An entropy bound for a polygonal well

(a) A particle in the plane has H = −∇² + N² (ħ²/2m = 1), where N = max[2y − 3x, −2x − 2y, 2x − 2y, 2x − y, x + y]. Enclose its lowest energy E₀.
(b) As in (a), with N = max[3x + y, 2y − 3x, −2x − 2y, 2x − 2y].
(c) As in (a), with N = max[4x + y, 2y − 3x, −2x − 2y, 2x − 2y].

Bounds are rounded outwards (lower ones down, upper ones up). Percentage gaps come from the rounded numbers as printed.

(a) Cut the polygon N ≤ 1 into triangles from the origin. The polygon's sides are
  2y − 3x = 1 from (1/5, 4/5) to (−2/5, −1/10): area 3/20, |∇N|² = 13
  −2x − 2y = 1 from (−2/5, −1/10) to (0, −1/2): area 1/10, |∇N|² = 8
  2x − 2y = 1 from (0, −1/2) to (1/2, 0): area 1/8, |∇N|² = 8
  2x − y = 1 from (1/2, 0) to (2/3, 1/3): area 1/12, |∇N|² = 5
  x + y = 1 from (2/3, 1/3) to (1/5, 4/5): area 7/30, |∇N|² = 2
So its area is A = 3/20 + 1/10 + 1/8 + 1/12 + 7/30 = 83/120, and |∇N|² has the mean μ = (39/20 + 4/5 + 1 + 5/12 + 7/15)/(83/120) = 556/83.

The logarithmic Sobolev inequality and Gibbs's principle give βE₀ ≥ 2 + ln(πβ/Z) for every β > 0, where Z = ∫exp(−βN²) = A/β. The best β makes the right side 2. The logarithmic Sobolev bound is E₀ ≥ 2√(π/A) = 2√(120π/83) = 4√2490·√π/83 > 4.26.

The state exp(−aN²/2) has the energy μa + 1/a. The best width of the trial state gives E₀ ≤ 2√μ = 2√(556/83) = 4√11537/83 < 5.18.

So 4.26 ≤ E₀ ≤ 5.18, a gap of 18% of the upper bound. A grid gives about 4.52 (uncertified).

(b) The polygon's sides are
  3x + y = 1 from (3/8, −1/8) to (1/9, 2/3): area 19/144, |∇N|² = 10
  2y − 3x = 1 from (1/9, 2/3) to (−2/5, −1/10): area 23/180, |∇N|² = 13
  −2x − 2y = 1 from (−2/5, −1/10) to (0, −1/2): area 1/10, |∇N|² = 8
  2x − 2y = 1 from (0, −1/2) to (3/8, −1/8): area 3/32, |∇N|² = 8
So its area is A = 19/144 + 23/180 + 1/10 + 3/32 = 653/1440, and |∇N|² has the mean μ = (95/72 + 299/180 + 4/5 + 3/4)/(653/1440) = 6524/653.

The logarithmic Sobolev bound is E₀ ≥ 2√(π/A) = 2√(1440π/653) = 24√6530·√π/653 > 5.26.

The best width of the trial state gives E₀ ≤ 2√μ = 2√(6524/653) = 4√1065043/653 < 6.33.

So 5.26 ≤ E₀ ≤ 6.33, a gap of 17% of the upper bound. A grid gives about 5.48 (uncertified).

(c) The polygon's sides are
  4x + y = 1 from (3/10, −1/5) to (1/11, 7/11): area 23/220, |∇N|² = 17
  2y − 3x = 1 from (1/11, 7/11) to (−2/5, −1/10): area 27/220, |∇N|² = 13
  −2x − 2y = 1 from (−2/5, −1/10) to (0, −1/2): area 1/10, |∇N|² = 8
  2x − 2y = 1 from (0, −1/2) to (3/10, −1/5): area 3/40, |∇N|² = 8
So its area is A = 23/220 + 27/220 + 1/10 + 3/40 = 177/440, and |∇N|² has the mean μ = (391/220 + 351/220 + 4/5 + 3/5)/(177/440) = 700/59.

The logarithmic Sobolev bound is E₀ ≥ 2√(π/A) = 2√(440π/177) = 4√19470·√π/177 > 5.58.

The best width of the trial state gives E₀ ≤ 2√μ = 2√(700/59) = 20√413/59 < 6.89.

So 5.58 ≤ E₀ ≤ 6.89, a gap of 19% of the upper bound. A grid gives about 5.88 (uncertified).